Two-dimensional BC¹⁰⁺ at a bond length of 0.6, odd in x: bounding the mean inverse distance from the nucleus of charge 5 from both sides by a moment bootstrap

An electron moves in the xz plane around two fixed nuclei on the z axis: A, of charge 6, at z = −0.3, and B, of charge 5, at z = 0.3. Its distances are a from A and b from B. E is the lowest level that is odd in x. In atomic units, without the constant Coulomb energy between A and B,
  H = −∇²/2 + V, with V = −6/a − 5/b.
Take it as known from a trial state that E ≤ −16.54454. The trial state's other means are not bounds, however. The task is to bound the mean inverse distance from the nucleus of charge 5 in the exact state, without a basis set.

The configurations are |a − b| ≤ 0.6 ≤ a + b. Let c = (a² + b² − 0.36)/(2ab), the cosine of the angle between the directions to A and B. The lowest state is unique and has no nodes beyond those that its symmetry forces, so it is χ times a function of a and b, where χ = x. As ∇²χ = 0, ∇²(χf) = χΔf, where Δf = ∇²f + 2∇χ·∇f/χ. Then
  |∇a|² = 1, |∇b|² = 1, ∇a·∇b = c, Δa = 3/a, Δb = 3/b.
The quantity to bound is the mean of O = 1/b. In the trial state, which comes from a large variational calculation, this mean is about 2.12 (computed).

Let ψ be the lowest state, ⟨X⟩ the mean of X with weight |ψ|², and g = ∇ ln(ψ/χ). For any function f, ⟨f(H − E)⟩ = 0, which after integrating by parts reads
  ⟨f|g|²/2 + f(V − E) − Δf/4⟩ = 0.
For any vector field Y, integrating by parts gives
  ⟨Y·g + div Y/2⟩ = 0,
where div includes the weight |χ|², so that div(h∇v) = ∇h·∇v + hΔv. Here Y and ∇f must stay bounded near the charges, have no jumps, and grow at most like a power, so that no boundary term is left. The bootstrap keeps a few of these identities, forgets that they come from a wave function, and allows any probability distribution of the configuration and of g that satisfies them. The bound is the most extreme mean of any allowed distribution. An identity that this distribution already satisfies can't improve it alone. One that it violates may not either, if other distributions tie with it. To prove a bound, add the identities with multipliers, so that f and Y become sums. Completing the square in g gives
  ⟨f(V − E) − Δf/4 + div Y/2 − |Y|²/(2f)⟩ ≤ 0, provided that f ≥ 0.
As f ≥ 0, this stays true with E raised to −16.54454. Call the function in these brackets U. Then if O + U ≥ C everywhere, ⟨O⟩ ≥ C, and if O − U ≤ C everywhere, ⟨O⟩ ≤ C. “Proved” means that this was verified rigorously for all configurations by Bernstein subdivision. Proved bounds are rounded outwards. Limits are for ε → 0⁺, and a vanishing probability can still add to a mean that is large there. The distributions are rounded, so they meet even the kept identities only to within about 3% of their terms.

Each round scans a list of 26 simple identities (28 for the upper bound) for single additions, taking each f with its matching Y. It also looks for groups, by adding all the identities up to some degree and, if they gain, dropping the least useful in turn. It sets aside additions that gain too little, are numerically doubtful, or would bring more than 6 new identities or 14 in all. Of the rest it keeps the one with the largest estimate of ln(old gap/new gap)/(n + 1), even if another has a better bound. Here n is the number of identities added, and the gap is to the trial state's mean of O. Any other additions shown are picked afterwards, and only if their bounds are worse and don't nearly tie. The tests on the distributions also come afterwards, and play no part in the choice.

First the lower bound. Start with (1), (2) and (3):
  (1) f = 1: ⟨|g|²⟩/2 − 6⟨1/a⟩ − 5⟨1/b⟩ − E = 0.
  (2) Y = ∇a: ⟨∇a·g⟩ + 3⟨1/a⟩/2 = 0.
  (3) Y = ∇b: ⟨∇b·g⟩ + 3⟨1/b⟩/2 = 0.
With f = 0.2 and Y = 0.8∇a, ⟨O⟩ ≥ 1.7 is proved.
The allowed distribution with the smallest ⟨O⟩ is about this one (computed), which no wave function has:
  probability 0.41 at a = 1.1, b = 0.5 (on the axis, on the side of B), with g = −4∇a
  probability 0.41 at a = 0.5, b = 1.1 (on the axis, on the side of A), with g = −4∇a
  probability 0.18 at a = 0.25, b = 0.35 (between A and B, on the side of A), with g = −4∇a
  probability 0.76ε at a = ε, b = 0.6 + ε (at A), with g = −4∇a

Round 1. Some of the candidate identities, tested on this distribution with E = −16.54454:
  (4) f = b: ⟨b|g|²⟩/2 − 3⟨1/b⟩/4 − 5 − 6⟨b/a⟩ − E⟨b⟩ = 0.
    Here the left side is 5.8 − 1.3 − 5.0 − 10.8 + 11.9 ≈ 0.6.
  (5) Y = b∇a: ⟨b∇a·g⟩ + 3⟨b/a⟩/2 + ⟨c⟩/2 = 0.
    Here the left side is −2.88 + 2.69 + 0.32 ≈ 0.13.
  (6) Y = a∇a: ⟨a∇a·g⟩ + 2 = 0.
    Here the left side is −2.80 + 2.00 ≈ −0.80.
  (7) f = b²: ⟨b²|g|²⟩/2 − 2 − 6⟨b²/a⟩ − 5⟨b⟩ − E⟨b²⟩ = 0.
    Here the left side is 5.0 − 2.0 − 8.7 − 3.6 + 10.3 ≈ 1.0.
  (8) Y = b²∇a: ⟨b²∇a·g⟩ + 3⟨b²/a⟩/2 + ⟨bc⟩ = 0.
    Here the left side is −2.48 + 2.17 + 0.59 ≈ 0.28.
  (9) Y = b²∇b: ⟨b²∇b·g⟩ + 5⟨b⟩/2 = 0.
    Here the left side is −2.31 + 1.80 ≈ −0.51.
  (10) f = ab: ⟨ab|g|²⟩/2 − 3⟨a/b⟩/4 − 3⟨b/a⟩/4 − 5⟨a⟩ − 6⟨b⟩ − ⟨c⟩/2 − E⟨ab⟩ = 0.
    Here the left side is 3.73 − 0.91 − 1.35 − 3.51 − 4.31 − 0.32 + 7.72 ≈ 1.05.
  (11) Y = ab∇a: ⟨ab∇a·g⟩ + 2⟨b⟩ + ⟨ac⟩/2 = 0.
    Here the left side is −1.87 + 1.44 + 0.31 ≈ −0.12.
  (12) Y = ab∇b: ⟨ab∇b·g⟩ + 2⟨a⟩ + ⟨bc⟩/2 = 0.
    Here the left side is −1.74 + 1.40 + 0.30 ≈ −0.04.
Adding identities to those kept so far would give (computed):
  (4), (5) and (6): ⟨O⟩ ≥ 1.94
  (7), (8) and (9): ⟨O⟩ ≥ 1.75
  (10), (11) and (12): no gain (meaning under about 1% of what is left to gain)
Keep (4), (5) and (6). Leaving one of them out would give, for example (computed):
  (4) and (5) alone: ⟨O⟩ ≥ 1.71
  (4) and (6) alone: no gain
With f = 0.251 + 0.46b and Y = (0.43 − 0.24a + 2.8b)∇a + 0.7∇b, ⟨O⟩ ≥ 1.937 is proved.
The allowed distribution with the smallest ⟨O⟩ is about this one (computed), which no wave function has:
  probability 0.701 at a = 0.524, b = 0.444 (on the side of B), with g = −3.4∇a − 1.54∇b
  probability 0.25 at a = 0.44, b = 1.04 (on the axis, on the side of A), with g = −4.44∇a − 0.96∇b
  probability 0.049 at a = 0.21, b = 0.39 (between A and B, on the side of A), with g = −3.42∇a − 1.63∇b
  probability 0.58ε at a = ε, b = 0.6 + ε (at A), with g = −4∇a − 1.33∇b

Round 2. Some of the candidate identities, tested on this distribution with E = −16.54454:
  (13) Y = b∇b: ⟨b∇b·g⟩ + 2 = 0.
    Here the left side is −2.10 + 2.00 ≈ −0.10.
  (7) as above.
    Here the left side is 5.09 − 2.00 − 6.74 − 2.95 + 6.88 ≈ 0.28.
  (8) as above.
    Here the left side is −1.99 + 1.68 + 0.32 ≈ 0.01.
  (10) as above.
    Here the left side is 3.02 − 0.72 − 1.22 − 2.44 − 3.54 − 0.18 + 4.66 ≈ −0.42.
  (11) as above.
    Here the left side is −1.24 + 1.18 + 0.09 ≈ 0.03.
  (14) Y = a∇b: ⟨a∇b·g⟩ + 3⟨a/b⟩/2 + ⟨c⟩/2 = 0.
    Here the left side is −1.44 + 1.44 + 0.18 ≈ 0.18.
Adding identities to those kept so far would give (computed):
  (7), (8), (10), (11) and (13): ⟨O⟩ ≥ 2.051
  (13): ⟨O⟩ ≥ 1.955
  (14): ⟨O⟩ ≥ 1.959
Keep (7), (8), (10), (11) and (13). Leaving one of them out would give, for example (computed):
  (7), (8), (11) and (13) alone: ⟨O⟩ ≥ 1.987
  (7), (8), (10) and (13) alone: ⟨O⟩ ≥ 1.993
With f = 0.5273 + 0.662b − 0.49ab + 0.51b² and Y = (1.076 − 0.26a + 3.8b − 2.7ab + 2.6b²)∇a + (1.32 + 0.7b)∇b, ⟨O⟩ ≥ 2.048 is proved.
The allowed distribution with the smallest ⟨O⟩ is about this one (computed), which no wave function has:
  probability 0.34 at a = 0.54, b = 0.38 (on the side of B), with g = −2.93∇a − 2.11∇b
  probability 0.32 at a = 0.334, b = 0.806 (on the side of A), with g = −3.98∇a − 1.5∇b
  probability 0.19 at a = 0.21, b = 0.48 (on the side of A), with g = −3.47∇a − 1.81∇b
  probability 0.11 at a = 1.1, b = 0.9 (on the side of B), with g = −3.47∇a − 1.86∇b
  probability 0.04 at a = 0.78, b = 0.18 (on the axis, on the side of B), with g = −2.12∇a − 2.43∇b

Round 3. Some of the candidate identities, tested on this distribution with E = −16.54454:
  (15) f = a: ⟨a|g|²⟩/2 − 3⟨1/a⟩/4 − 6 − 5⟨a/b⟩ − E⟨a⟩ = 0.
    Here the left side is 4.96 − 1.98 − 6.00 − 5.03 + 7.98 ≈ −0.07.
  (14) as above.
    Here the left side is −1.70 + 1.51 + 0.18 ≈ −0.01.
  (16) f = a²b: ⟨a²b|g|²⟩/2 − 3⟨a²/b⟩/4 − 2⟨b⟩ − 5⟨a²⟩ − 6⟨ab⟩ − ⟨ac⟩ − E⟨a²b⟩ = 0.
    Here the left side is 2.32 − 0.45 − 1.17 − 1.50 − 1.74 − 0.23 + 3.22 ≈ 0.45.
  (17) Y = a²b∇a: ⟨a²b∇a·g⟩ + 5⟨ab⟩/2 + ⟨a²c⟩/2 = 0.
    Here the left side is −0.905 + 0.724 + 0.089 ≈ −0.092.
  (9) as above.
    Here the left side is −1.50 + 1.46 ≈ −0.04.
  (18) Y = a²∇b: ⟨a²∇b·g⟩ + 3⟨a²/b⟩/2 + ⟨ac⟩ = 0.
    Here the left side is −1.17 + 0.91 + 0.23 ≈ −0.03.
  (19) Y = a²b∇b: ⟨a²b∇b·g⟩ + 2⟨a²⟩ + ⟨abc⟩ = 0.
    Here the left side is −0.821 + 0.601 + 0.166 ≈ −0.054.
Adding identities to those kept so far would give (computed):
  (14) and (15): ⟨O⟩ ≥ 2.060
  (14): no gain
  (9): ⟨O⟩ ≥ 2.056
  (18): no gain
  (16), (17) and (19): ⟨O⟩ ≥ 2.067
Keep (16), (17) and (19). Leaving one of them out would give, for example (computed):
  (16) and (17) alone: ⟨O⟩ ≥ 2.060
With f = 0.6097 + 0.995b − 0.8ab + 0.34b² + 0.11a²b and Y = (1.179 − 0.23a + 5.6b − 4ab + 1.5b² − 0.06a²b)∇a + (1.75 + 0.35b + 0.6a²b)∇b, ⟨O⟩ ≥ 2.066 is proved.

Now the upper bound. Start with (1), (2) and (3).
With f = 0.16 and Y = 0.64∇a + 1.2∇b, ⟨O⟩ ≤ 8 is proved.
The allowed distribution with the largest ⟨O⟩ is about this one (computed), which no wave function has:
  probability 1 at a = 0.5, b = 1.1 (on the axis, on the side of A), with g = −4∇a − 7.5∇b
  probability 7ε at a = 0.6 + ε, b = ε (at B), with g = −4∇a − 7.5∇b
  probability 5.9ε at a = ε, b = 0.6 + ε (at A), with g = −4∇a − 7.5∇b

Round 1. Some of the candidate identities, tested on this distribution with E = −16.54454:
  (15) as above.
    Here the left side is 33.1 − 5.9 − 6.0 − 23.3 + 8.3 ≈ 6.2.
  (14) as above.
    Here the left side is −5.75 + 6.98 + 0.50 ≈ 1.73.
  (6) as above.
    Here the left side is −5.75 + 2.00 ≈ −3.75.
  (13) as above.
    Here the left side is −12.7 + 2.0 ≈ −10.7.
  (20) f = ab²: ⟨ab²|g|²⟩/2 − 2⟨a⟩ − 3⟨b²/a⟩/4 − 5⟨ab⟩ − 6⟨b²⟩ − ⟨bc⟩ − E⟨ab²⟩ = 0.
    Here the left side is 40.0 − 1.0 − 3.4 − 2.8 − 7.3 − 1.1 + 10.0 ≈ 34.4.
  (21) Y = ab²∇a: ⟨ab²∇a·g⟩ + 2⟨b²⟩ + ⟨abc⟩ = 0.
    Here the left side is −6.96 + 2.42 + 0.55 ≈ −3.99.
  (22) Y = ab²∇b: ⟨ab²∇b·g⟩ + 5⟨ab⟩/2 + ⟨b²c⟩/2 = 0.
    Here the left side is −6.96 + 1.38 + 0.61 ≈ −4.97.
  (4) as above.
    Here the left side is 72.7 − 5.9 − 5.0 − 34.4 + 18.2 ≈ 45.6.
  (5) as above.
    Here the left side is −12.7 + 8.6 + 0.5 ≈ −3.6.
  (23) f = a²: ⟨a²|g|²⟩/2 − 2 − 5⟨a²/b⟩ − 6⟨a⟩ − E⟨a²⟩ = 0.
    Here the left side is 16.5 − 2.0 − 13.7 − 3.0 + 4.1 ≈ 1.9.
  (24) Y = a²∇a: ⟨a²∇a·g⟩ + 5⟨a⟩/2 = 0.
    Here the left side is −2.88 + 1.25 ≈ −1.63.
  (18) as above.
    Here the left side is −2.88 + 4.12 + 0.50 ≈ 1.74.
Adding identities to those kept so far would give (computed):
  (6), (14) and (15): ⟨O⟩ ≤ 3.6
  (13), (14) and (15): ⟨O⟩ ≤ 2.9
  (20), (21) and (22): no gain
  (4), (5) and (13): ⟨O⟩ ≤ 3.8
  (18), (23) and (24): ⟨O⟩ ≤ 4.1
Keep (13), (14) and (15). Leaving one of them out would give, for example (computed):
  (14) and (15) alone: ⟨O⟩ ≤ 3.8
  (13) and (15) alone: ⟨O⟩ ≤ 6.3
With f = 0.04 + 0.45a and Y = 0.63∇a + (0.03 + 2.8a − 0.3b)∇b, ⟨O⟩ ≤ 2.9 is proved.
The allowed distribution with the largest ⟨O⟩ is about this one (computed), which no wave function has:
  probability 0.487 at a = 0.286, b = 0.65 (on the side of A), with g = −3.73∇a − 3.77∇b
  probability 0.29 at a = 0.799, b = 0.271 (on the side of B), with g = −1.6∇a − 5.47∇b
  probability 0.16 at a = 0.125, b = 0.475 (between A and B, on the side of A), with g = −6.55∇a − 2.47∇b
  probability 0.063 at a = 0.77, b = 0.23 (on the side of B), with g = −1.6∇a − 5.48∇b
  probability 0.46ε at a = 0.6 + ε, b = ε (at B), with g = −2.03∇a − 5.52∇b

Round 2. Some of the candidate identities, tested on this distribution with E = −16.54454:
  (6) as above.
    Here the left side is −2.50 + 2.00 ≈ −0.50.
  (5) as above.
    Here the left side is −2.52 + 2.75 + 0.16 ≈ 0.39.
Adding identities to those kept so far would give (computed):
  (6): ⟨O⟩ ≤ 2.71
  (5): ⟨O⟩ ≤ 2.66
Keep (5). With f = 0.306 + 0.4a and Y = (0.5 + 2b)∇a + (1.5 + 2a − 1.7b)∇b, ⟨O⟩ ≤ 2.68 is proved.
The allowed distribution with the largest ⟨O⟩ is about this one (computed), which no wave function has:
  probability 0.61 at a = 0.283, b = 0.6 (on the side of A), with g = −4.06∇a − 2.5∇b
  probability 0.21 at a = 0.54, b = 0.22 (on the side of B), with g = −1.8∇a − 4.23∇b
  probability 0.18 at a = 0.87, b = 0.27 (on the axis, on the side of B), with g = −1.59∇a − 4.25∇b
  probability 0.05ε at a = 1/ε, b = 1/ε + 0.6 (far away, on the axis, on the side of A), with g = −5∇a − 0.75∇b

Round 3. Some of the candidate identities, tested on this distribution with E = −16.54454:
  (10) as above.
    Here the left side tends to +∞.
  (11) as above.
    Here the left side tends to −∞.
  (12) as above.
    Here the left side tends to −∞.
  (6) as above.
    Here the left side is −2.17 + 2.00 ≈ −0.17.
  (23) as above.
    Here the left side tends to +∞.
  (18) as above.
    Here the left side tends to −∞.
  (4) as above.
    Here the left side is 7.15 − 1.98 − 5.00 − 8.61 + 8.45 ≈ 0.01.
Adding identities to those kept so far would give (computed):
  (10), (11) and (12): ⟨O⟩ ≤ 2.64
  (6): ⟨O⟩ ≤ 2.64
  (18) and (23): ⟨O⟩ ≤ 2.52
  (4): ⟨O⟩ ≤ 2.64
Keep (18) and (23). Leaving one of them out would give, for example (computed):
  (23) alone: ⟨O⟩ ≤ 2.63
With f = 0.62 − 0.05a + 0.8a² and Y = (1.87 + b)∇a + (1.35 + 1.4a − 1.25b + 4a²)∇b, ⟨O⟩ ≤ 2.53 is proved.
The allowed distribution with the largest ⟨O⟩ is about this one (computed), which no wave function has:
  probability 0.49 at a = 0.64, b = 0.283 (on the side of B), with g = −2.35∇a − 3.86∇b
  probability 0.42 at a = 0.247, b = 0.575 (on the side of A), with g = −3.72∇a − 1.86∇b
  probability 0.09 at a = 0.87, b = 1.47 (on the axis, on the side of A), with g = −2.83∇a − 3.18∇b
  probability 0.091ε at a = ε, b = 0.6 + ε (at A), with g = −3.98∇a − 0.97∇b

Round 4. Some of the candidate identities, tested on this distribution with E = −16.54454:
  (24) as above.
    Here the left side is −1.26 + 1.24 ≈ −0.02.
  (10) as above.
    Here the left side is 3.84 − 1.01 − 1.05 − 2.48 − 3.07 − 0.16 + 4.36 ≈ 0.43.
  (11) as above.
    Here the left side is −1.26 + 1.02 + 0.10 ≈ −0.14.
  (6) as above.
    Here the left side is −2.05 + 2.00 ≈ −0.05.
  (12) as above.
    Here the left side is −1.24 + 0.99 + 0.10 ≈ −0.15.
Adding identities to those kept so far would give (computed):
  (24): no gain
  (6): ⟨O⟩ ≤ 2.50
  (10), (11) and (12): ⟨O⟩ ≤ 2.31
Keep (10), (11) and (12). Leaving one of them out would give, for example (computed):
  (10) and (11) alone: ⟨O⟩ ≤ 2.39
With f = 0.727 + 0.44a + 0.66a² − 0.6ab and Y = (2.53 + 0.7b + 0.4ab)∇a + (1.23 + 3.7a − 0.67b + 3.3a² − 4ab)∇b, ⟨O⟩ ≤ 2.322 is proved.

Together, 2.066 ≤ ⟨O⟩ ≤ 2.322.